Relaxation rate of a kinetically constrained three-state chain

In equilibrium the sites of an infinite chain independently hold 0, 1 or 2, with probabilities 1/6, 1/2 and 1/3. Site i is redrawn at rate 1 in the surroundings 1·1, 2·0 and at rate 2 in the surroundings 0·1, 0·2, 2·1 (the dot is site i), and is frozen otherwise. Bound the generator's gap Δ.

All bounds are rounded outwards (lower ones down, upper ones up). The percentage width comes from the printed bounds.

Minus the generator is H = Σhᵢ, where hᵢ = g(1 − average over site i), and the rate g depends on the context, which is written with a dot for that site. A site with 1 on its right is always mobile, so that string can spread to free any site, and only constants are invariant.

On 2 free sites (in parentheses) between fixed ones, the slowest blocks of H are
0(00,01,02,11,12,21,22)2: [[5,−3,−2,0,0,0,0], [−1,8,−2,−3,0,−2,0], [−1,−3,9,0,−3,0,−2], [0,−1,0,3,0,−2,0], [0,0,−1,0,3,0,−2], [0,−1,0,−3,0,4,0], [0,0,−1,0,−3,0,4]]/3, characteristic polynomial x(x − 2)²(9x² − 36x + 31)(3x² − 12x + 2), eigenvalues 0, (6 − √30)/3, (6 − √5)/3, 2 (×2), (6 + √5)/3, …
2(00,01,10,11,20,21,22)0: [[5,0,−3,0,−2,0,0], [0,10,0,−6,0,−4,0], [−1,0,3,0,−2,0,0], [0,−2,0,6,0,−4,0], [−1,0,−3,0,9,−3,−2], [0,−2,0,−6,−1,11,−2], [0,0,0,0,−1,−3,4]]/6, characteristic polynomial x(x − 1)(x − 2)(27x⁴ − 135x³ + 210x² − 108x + 14), eigenvalues 0, 0.194, 0.638, 1, 1.69, …
2(00,01,02,10,11,20,21)2: [[15,−6,−4,−3,0,−2,0], [−2,16,−4,0,−6,0,−4], [−2,−6,8,0,0,0,0], [−1,0,0,3,0,−2,0], [0,−2,0,0,6,0,−4], [−1,0,0,−3,0,4,0], [0,−2,0,0,−6,0,8]]/6, characteristic polynomial x(x − 1)(x − 2)(54x⁴ − 378x³ + 807x² − 510x + 52), eigenvalues 0, 0.125, 0.864, 1, 2, …

Upper bounds. A test function Σₓe^(ikx)uₓ gives Δ ≤ f/S, its Dirichlet form over its variance, per site. Below, [w] is 1 where the string w occurs and 0 elsewhere. For u = [12] at k = π, f sums probability × rate × |change|² over one direction of each move that contributes: 0(1→0)2 1/36 × 1/3 × 1; 0(2→1)2 1/54 × 1 × 1; 1(2→0)1 1/12 × 1/6 × 1; 1(2→1)1 1/12 × 1/2 × 1. S is the Fourier sum of the covariances at all distances. The best few distinct bounds from each length of string, with k the best multiple of π/2 or π/3 for each u:
u | mean | covariance at distance 0, 1, … | k | S | f | Δ ≤
[0] | 1/6 | 5/36 | 0 | 5/36 | 55/432 | 11/12
[10] | 1/12 | 11/144, −1/144 | π | 13/144 | 7/144 | 7/13
[12] | 1/6 | 5/36, −1/36 | π | 7/36 | 1/12 | 3/7
[122] | 1/18 | 17/324, −1/324, −1/324 | π/2 | 19/324 | 17/324 | 17/19
[222] | 1/27 | 26/729, 8/729, 2/729 | 0 | 46/729 | 1/27 | 27/46
Optimizing u on 1, 2, 3, 4, 5 sites (2, 6, 18, 54, 162 parameters, 0.08 s) gives Δ ≤ 11/12, 0.308, 0.205, 0.186, 0.182 at k = 0, π, π, π, π.

Lower bounds. Let εₘ be the least nonzero level of m consecutive terms with the worst fixed boundary. Terms more than 1 apart commute, so their products are ≥ 0, and ‖h‖ ≤ 2. Squaring the block and adding its translates, as Knabe did, then gives Δ ≥ (mεₘ − 2)/(m − 1), which no length below makes positive. More flexibly, a semidefinite program makes Σᵢⱼhᵢhⱼ/(m − |i − j|) − γΣhᵢ/m + Y⊗1 − 1⊗Y ≥ 0 on the block, where Y acts on the excited states of m − 1 terms, within each class of strings that they connect. Over all translates Y cancels and only distant products are missing, so H² ≥ γH and Δ ≥ γ.
m | largest matrix | εₘ ≥ | that boundary | unknowns in Y | γ | seconds
2 | 9 | 0.1254 | 2…2 | 15 | fails (≈ −0.87) | 0.02
3 | 27 | 0.0210 | 0…2 | 212 | fails (≈ −0.14) | 0.06
4 | 81 | 0.0152 | 0…2 | 2767 | 0.00376 | 5
5 | 243 | 0.0119 | 0…2 | – | not run | 0.4

What mattered at m = 4. Each version of that inequality is limited by a worst block state (uncertified), whose products at distance 0, 1, … add up to about the best γ, in units of its energy. With Y = 0 it has 7, 45, 43, 5% of its energy on successive terms, whereas Y forces equal shares.
version | % of its energy in the leading contexts | products by distance | γ
Y = 0 | 0·2: 80, 0·1: 19, the rest: 1 | 1.997, −2.635, 0.002, 0.0001 | none
no products beyond distance 1 | 0·2: 68, 2·0: 13, 1·1: 10, 0·1: 6, the rest: 3 | 1.771, −1.939 | none
full | 0·2: 73, 2·0: 11, 0·1: 7, 1·1: 5, the rest: 4 | 1.8351, −1.9491, 0.1094, 0.0083 | 0.00376

So 0.00376 ≤ Δ ≤ 0.182, a width of 98% of the upper bound.